Ground state of 23 particles with the Coulomb repulsion 1/r on a ring torus

23 identical classical particles lie on the torus (ρ − 3)² + z² = 1 (ρ is the distance from the z axis). Each of the 253 pairs adds v = 1/r, with r the straight-line distance. Enclose the lowest energy E₀ over all configurations.

Bounds are rounded outwards (lower ones down, upper ones up). Gaps come from the printed bounds, and shares of the gap are rounded so that they add up.

The tangent in r² at r = 5.78 gives v ≥ 0.25951 − 0.0025894r² (rounded outwards). All points lie in a ball of squared radius 16, so Σ_pairs r² ≤ 8464, and E₀ ≥ 43.7. A regular 23-gon at ρ = 4 has the distances 1.089, 2.158, 3.187, 4.157, 5.049, 5.847, 6.536, 7.103, 7.538, 7.833, 7.981. Unrounded, they give v = 0.9180, 0.4633, 0.3138, 0.2406, 0.1981, 0.1710, 0.1530, 0.1408, 0.1327, 0.1277, 0.1253, so E₀ ≤ 68.64.

The best of 600 numerical descents (point group Cs), with its particles grouped by place on the meridian, and with distances and energies from the unrounded positions:
particles | ρ | z | azimuths φ (°) | nearest r | Σv within
10 | 3.4 to 3.73 | 0.69 to 0.91 | 16 47 78 109 141 172 203 237 289 341 | 1.71 to 1.8 | 10.914
2 | 3.966 | 0.258 | 265 313 | 1.659 | 0.311
11 | 3.48 to 3.82 | −0.88 to −0.58 | 0 30 62 94 125 156 188 219 248 289 330 | 1.66 to 1.78 | 13.342
Pairs between rows add 4.872 (1 with 2), 28.409 (1 with 3), 5.513 (2 with 3). The total, verified and rounded up, gives E₀ ≤ 63.361.

Let K(x, x′) = Σ_m K_m(s, s′) cos m(φ − φ′), s being the place on the meridian. If each K_m is a positive semidefinite form in a few functions of s, then Σ_ij K, with i = j included, is a sum of squares. Subtracting it and sharing the one-body terms among the pairs gives E₀ ≥ 253 min [v − 2K(x, x′) + W(x) + W(x′)] with W = −K(x, x)/22. With functions adapted to the trial configuration above, a semidefinite program picks K at sampled positions, and the minimum is then bounded rigorously on small cells that cover all positions. Its dual, the relaxed optimum, is a pair distribution that no configuration need have. The table gives its (uncertified) particle count and mean z in zones cut midway between the rows above. Gaps are relative to 23a|v′(a)| = 13.1, with a = 1.75 the median nearest distance.
functions for m = 0, 1, … | relaxed optimum | lower bound | gap | seconds
4 2 1 1 1 | 2.95 at 0.78, 16.17 at 0.02, 3.88 at −0.64 | 58.05 | 41% | 6.2
4 3 3 2 1 1 1 | 4.98 at 0.83, 8 at 0.22, 10.02 at −0.59 | 61.61 | 13% | 6.8
6 5 5 4 3 3 2 1 1 | 11.39 at 0.71, 0.07 at 0.2, 11.54 at −0.7 | 62.934 | 3.3% | 7.9
8 7 7 7 5 5 5 4 3 2 2 1 1 | 11.48 at 0.73, 0.01 at 0.21, 11.51 at −0.73 | 63.308 | 0.40% | 15
10 9 9 9 9 9 7 7 6 5 5 4 3 3 2 2 1 1 | 11.49 at 0.73, 0.01 at 0.23, 11.5 at −0.73 | 63.309 | 0.40% | 27

Of the best kernel's gap of 0.052 (with shares from unrounded values), 16% is the trial's Σ_ij K, led by m = 4 (4%) and m = 3 (3%). Passing from sampled positions to whole cells loses 23%, and the rest is pairs above the minimum.

In all, 63.309 ≤ E₀ ≤ 63.361, a gap of 0.40% against the tangent's 150%.